Density-matrix bounds for HSiNH⁺ as Si–N–H1 bends, (4e, 4o)

The model geometry is linear, with these bond lengths in Å: Si–N 1.51; N–H1 1.01; Si–H2 1.47. From there the angle Si–N–H1 is set to θ = 90°, 105°, 120°, 135°, 150°, 165° and 180°, the two arms turning rigidly. At each point H is the Coulomb Hamiltonian of 4 electrons in the 4 natural orbitals of a ¹A′ CASSCF/cc-pVDZ solution, with 9 inner orbitals (8 a′, 1 a″) kept full. This finite model is defined by its integrals in double precision, and its lower bounds say nothing about the continuum.

Orbitals at 165° (Cs labels; main atomic weights):
1 (a″): π(Si–N); N 2p 70%, Si 3p 29%
2 (a′): in-plane π(Si–N); N 2p 70%, Si 3p 28%
3 (a′): in-plane π*(Si–N); Si 3p 60%, N 2p 29%
4 (a″): π*(Si–N); Si 3p 63%, N 2p 29%

E(θ) is H's lowest singlet eigenvalue, in millihartree (mEh) from −344.173 hartree. The correlation energy will mean its depth below the restricted Hartree–Fock solution of H that is reached from Φ, the closed-shell determinant of these orbitals with most weight in that state. How do the lower bounds hold up along this path, and do MP2 or coupled cluster fall below them?

Energy bounds are rounded outwards (lower ones down, upper ones up), and MP2, CCSD and CCSD(T) energies towards E. The bounds' gaps, and the percentages that follow, come from the printed numbers.

⟨H⟩ is linear in the one- and two-electron density matrices (the moments), so its minimum under conditions that every state obeys is a lower bound, here certified in interval arithmetic. The minimizing moments are called the optimum. With annihilators a, occupations n = a†a and their total N, ⟨B†B⟩ ≥ 0 for any linear combination B of monomials aa (D), a†a† (Q) or a†a (G). For aaa (T1) or a†aa (T2), the three-electron terms cancel in ⟨B†B + BB†⟩ ≥ 0. The moments are spin-invariant, and obey the sum rules ⟨X(N − 4)⟩ = ⟨XS_z⟩ = 0 for X = 1 or a†a.

Full CI gives the trial state Ψ (¹A′), which is numerically exact, so the gaps below are the lower bounds' own slack.
θ | natural occupations | weight of Φ | correlation energy | E ≤
90° | 1.95 1.94 0.06 0.05 | 0.94 | 69.4 | −24.845
105° | 1.94 1.94 0.06 0.06 | 0.94 | 72.0 | −42.892
120° | 1.94 1.94 0.06 0.06 | 0.94 | 73.2 | −55.045
135° | 1.94 1.94 0.06 0.06 | 0.94 | 73.2 | −63.094
150° | 1.94 1.94 0.06 0.06 | 0.94 | 72.3 | −68.179
165° | 1.94 1.94 0.06 0.06 | 0.94 | 71.4 | −71.010
180° | 1.94 1.94 0.06 0.06 | 0.94 | 70.9 | −71.897

Lower bounds, with each gap as a share of the correlation energy:
θ | DQ | DQG | DQG+T1 | DQG+T1+T2
90° | −196.9 (248%) | −27.19 (3.4%) | −26.218 (2.0%) | −25.291 (0.64%)
105° | −223.4 (251%) | −45.36 (3.4%) | −44.414 (2.1%) | −43.437 (0.76%)
120° | −241.1 (254%) | −57.53 (3.4%) | −56.669 (2.2%) | −55.659 (0.84%)
135° | −252.0 (258%) | −65.54 (3.3%) | −64.784 (2.3%) | −63.758 (0.91%)
150° | −258.2 (263%) | −70.57 (3.3%) | −69.915 (2.4%) | −68.875 (0.96%)
165° | −261.2 (266%) | −73.36 (3.3%) | −72.770 (2.5%) | −71.715 (0.99%)
180° | −262.4 (269%) | −74.22 (3.3%) | −73.671 (2.5%) | −72.604 (1.0%)
mean seconds | 0.02 | 0.04 | 0.05 | 0.1

Next is the DQG optimum, uncertified. An eigenvalue is the least value of a condition's mean square over B with coefficients of norm 1 (– if above −10⁻⁵).
θ | DQG gap | largest difference from Ψ's occupations | T1 eigenvalue | T2 eigenvalue | gap closed by T1
90° | 2.345 | 0.0058 | −0.0057 | −0.0097 | 41%
105° | 2.468 | 0.0063 | −0.0047 | −0.0081 | 38%
120° | 2.485 | 0.0064 | −0.0035 | −0.0061 | 35%
135° | 2.446 | 0.0062 | −0.0023 | −0.0040 | 31%
150° | 2.391 | 0.0058 | −0.0014 | −0.0026 | 27%
165° | 2.35 | 0.0055 | −0.0012 | −0.0023 | 25%
180° | 2.323 | 0.0054 | −0.0011 | −0.0022 | 24%

At 90°, Ψ has the leading weights |2200⟩ 0.943, |1111⟩ 0.021, |2020⟩ 0.019 (digits are occupations of that point's natural orbitals, in order). The DQG optimum violates T1, for example on orbitals 1 [mixed], 2 [π(Si–N)], 3 [π*(Si–N)] and 4 [σ*(Si–N, Si–H2)]. Take B₁ = a₄↓a₂↑a₁↑ and B₂ = a₃↑a₂↓a₂↑ (braces are anticommutators).
rounded mean of | Ψ | DQG
{B₁†, B₁} = n₁↑n₂↑n₄↓ + (1−n₁↑)(1−n₂↑)(1−n₄↓) = 1 − n₁↑ − n₂↑ − n₄↓ + n₁↑n₂↑ + n₁↑n₄↓ + n₂↑n₄↓ | 0.0050 | 0.0066
{B₂†, B₂} = n₂↑n₂↓n₃↑ + (1−n₂↑)(1−n₂↓)(1−n₃↑) | 0.0018 | −0.0007
{B₁†, B₂} = −[n₂↑ + (1−n₂↑)]a†₁↑a†₄↓a₃↑a₂↓ = −a†₁↑a†₄↓a₃↑a₂↓ | −0.0029 | −0.0061
The last column's −0.0007 for B₂ is already impossible, and the cross term makes it worse. For B = B₁ + B₂, ⟨B†B + BB†⟩ = 0.0066 − 0.0007 − 2×0.0061 = −0.0063, against 0.0010 in Ψ. Alone, this 2×2 block gives E ≥ −26.87, closing 14% of the gap.

At 120°, where the DQG gap is largest in mEh, Ψ has the leading weights |2200⟩ 0.938, |1111⟩ 0.022, |2002⟩ 0.018. The DQG optimum violates T1, for example on orbitals 1 [π(Si–N)], 2 [in-plane π(Si–N)], 3 [π*(Si–N)] and 4 [mixed]. Take B₁ = a₄↓a₂↑a₁↑ and B₂ = a₃↑a₁↓a₁↑.
rounded mean of | Ψ | DQG
{B₁†, B₁} = n₁↑n₂↑n₄↓ + (1−n₁↑)(1−n₂↑)(1−n₄↓) = 1 − n₁↑ − n₂↑ − n₄↓ + n₁↑n₂↑ + n₁↑n₄↓ + n₂↑n₄↓ | 0.0054 | 0.0057
{B₂†, B₂} = n₁↑n₁↓n₃↑ + (1−n₁↑)(1−n₁↓)(1−n₃↑) | 0.0013 | −0.0005
{B₁†, B₂} = [n₁↑ + (1−n₁↑)]a†₂↑a†₄↓a₃↑a₁↓ = a†₂↑a†₄↓a₃↑a₁↓ | 0.0026 | 0.0041
The last column's −0.0005 for B₂ is already impossible, and the cross term makes it worse. For B = B₁ − 2B₂, ⟨B†B + BB†⟩ = 0.0057 − 4×0.0005 − 4×0.0041 = −0.0127, against 0.0002 in Ψ. Alone, this 2×2 block gives E ≥ −57.35, closing 7.2% of the gap.

At 165°, Ψ has the leading weights |2200⟩ 0.941, |1111⟩ 0.023, |2020⟩ 0.017. The DQG optimum violates T1, for example on orbitals 1 [π(Si–N)], 2 [in-plane π(Si–N)], 3 [in-plane π*(Si–N)] and 4 [π*(Si–N)]. Take B₁ = a₄↑a₂↓a₂↑ and B₂ = a₃↓a₂↑a₁↑.
rounded mean of | Ψ | DQG
{B₁†, B₁} = n₂↑n₂↓n₄↑ + (1−n₂↑)(1−n₂↓)(1−n₄↑) = 1 − n₂↑ − n₂↓ − n₄↑ + n₂↑n₂↓ + n₂↑n₄↑ + n₂↓n₄↑ | 0.0343 | 0.0387
{B₂†, B₂} = n₁↑n₂↑n₃↓ + (1−n₁↑)(1−n₂↑)(1−n₃↓) | 0.0067 | 0.0063
{B₁†, B₂} = −[n₂↑ + (1−n₂↑)]a†₂↓a†₄↑a₃↓a₁↑ = −a†₂↓a†₄↑a₃↓a₁↑ | −0.0151 | −0.0167
In the last column the cross term's size exceeds the Cauchy–Schwarz limit √(0.0387×0.0063) = 0.0156. For B = B₁ + 2B₂, ⟨B†B + BB†⟩ = 0.0387 + 4×0.0063 − 4×0.0167 = −0.0029, against 0.0007 in Ψ. Alone, this 2×2 block gives E ≥ −73.08, closing 12% of the gap.

MP2, CCSD (iterated from the CISD amplitudes) and CCSD(T) are floating-point values for the same H, on the restricted Hartree–Fock solution that Φ relaxes to.
θ | HOMO–LUMO gap (hartree) | MP2 | CCSD | CCSD(T)
90° | 0.70 | −12.9 | −23.94 | −24.37
105° | 0.70 | −30.8 | −41.82 | −42.37
120° | 0.70 | −43.2 | −53.91 | −54.47
135° | 0.70 | −51.9 | −61.97 | −62.48
150° | 0.70 | −57.6 | −67.09 | −67.54
165° | 0.70 | −60.9 | −69.94 | −70.36
180° | 0.70 | −62.1 | −70.83 | −71.23
All the values shown lie above the upper bounds, and so above E.

One point's lower bound and another's upper bound enclose E(90°) − E(180°), which the trial energies put at 47.052.
conditions | at least | at most | width over that
DQG | −27.19 − (−71.897) = 44.707 | −24.845 − (−74.22) = 49.375 | 9.9%
DQG+T1 | −26.218 − (−71.897) = 45.679 | −24.845 − (−73.671) = 48.826 | 6.7%
DQG+T1+T2 | −25.291 − (−71.897) = 46.606 | −24.845 − (−72.604) = 47.759 | 2.5%
DQG+T1+T2 proves that 180° is the lowest of these points in this orbital space, whereas DQG+T1 cannot rule out 165°.